Lattice gas on a chain with the infinite-range repulsion 36/r², altered at short range

Each site of an infinite chain holds at most one classical particle, and every pair at distance r costs V(r) = 36/r², except that V(4) = 4. Bound the least energy per site, E₀, over all configurations of density θ = 1/5, 2/9, 1/3 or 7/10.

Bounds, including those on the terms of a sum, are rounded outwards (lower ones down, upper ones up). Gaps come from the printed bounds.

Number the particles along the chain. The distance from one to its k-th successor is an integer with mean k/θ. If a potential U is convex, Jensen's inequality says that it costs least when that distance takes only the two nearest integers. Summing over k gives Hubbard's lower bound.

Here V = 36, 9, 4, 4, 36/25, 1, … is not convex, as its second difference is −64/25 at r = 4. The greatest convex U below V differs from it in U(4) = 68/25.

Another bound treats distances below R exactly, by a linear program over the frequencies of R-site windows. The positive tail can be dropped, or kept as a convex potential by extending it linearly inwards. For R = 5 the extension is 16/5, 69/25, 58/25 and 47/25 at r = 1, 2, 3 and 4, which leaves 164/5, 156/25, 42/25 and 53/25 for the windows. Hubbard's bound on the convex part is then added to theirs.

At θ = 1/5, k = 1 costs at least U(5) = 1.44 per particle. Each further step in k adds 5 to the distances, and all those terms add at least 0.92870. The sum, times θ, gives E₀ ≥ 0.47374. Particles at ⌊k/θ⌋ repeat 10000 and have just these distances, at all of which U = V, so they are a ground state, and the same series, rounded up, gives E₀ ≤ 0.47375.

At θ = 2/9, k = 1 to 2 cost at least (U(4) + U(5))/2 = 2.08 and U(9) ≥ 0.44444 per particle. Each further 2 in k adds 9 to the distances, and all those terms add at least 0.70307. The sum, times θ, gives E₀ ≥ 0.71722. The most even pattern, 100010000 repeated, has E ≤ 0.85945. Repeating 100100001000010000 does better, with E ≤ 0.72141. So Hubbard's bound leaves a gap of 0.58% of that energy. The table gives the lower bounds from windows, with their gaps.

R | tail dropped | tail kept
5 | 0.22222 (69%) | 0.71722 (0.58%)
6 | 0.44444 (38%) | 0.71722 (0.58%)
8 | 0.46222 (36%) | 0.71722 (0.58%)
10 | 0.52124 (28%) | 0.72096 (0.062%)

So 0.72096 ≤ E₀ ≤ 0.72141.

At θ = 1/3, k = 1 costs at least U(3) = 4 per particle. Each further step in k adds 3 to the distances, and all those terms add at least 2.5797. The sum, times θ, gives E₀ ≥ 2.1932. Particles at ⌊k/θ⌋ repeat 100 and have just these distances, at all of which U = V, so they are a ground state, and the same series, rounded up, gives E₀ ≤ 2.1933.

At θ = 7/10, k = 1 to 7 cost at least (4U(1) + 3U(2))/7 ≥ 24.42857, (U(2) + 6U(3))/7 ≥ 4.71428, (5U(4) + 2U(5))/7 ≥ 2.35428, (2U(5) + 5U(6))/7 ≥ 1.12571, (6U(7) + U(8))/7 ≥ 0.71009, (3U(8) + 4U(9))/7 ≥ 0.49503 and U(10) = 0.36 per particle. Each further 7 in k adds 10 to the distances, and all those terms add at least 2.35234. The sum, times θ, gives E₀ ≥ 25.578. The most even pattern, 1110110110 repeated, has E ≤ 26.219. Domains that repeat 110 on 3/20 and 11110110110110110 on 17/20 of the chain do better, with E ≤ 26.106. So Hubbard's bound leaves a gap of 2.0%.

R | tail dropped | tail kept
5 | 22.200 (15%) | 26.090 (0.061%)
6 | 22.842 (13%) | 26.090 (0.061%)
8 | 23.741 (9.1%) | 26.099 (0.027%)
10 | 24.267 (7.0%) | 26.102 (0.015%)

So 26.102 ≤ E₀ ≤ 26.106.

The linear programs took 0.3 s.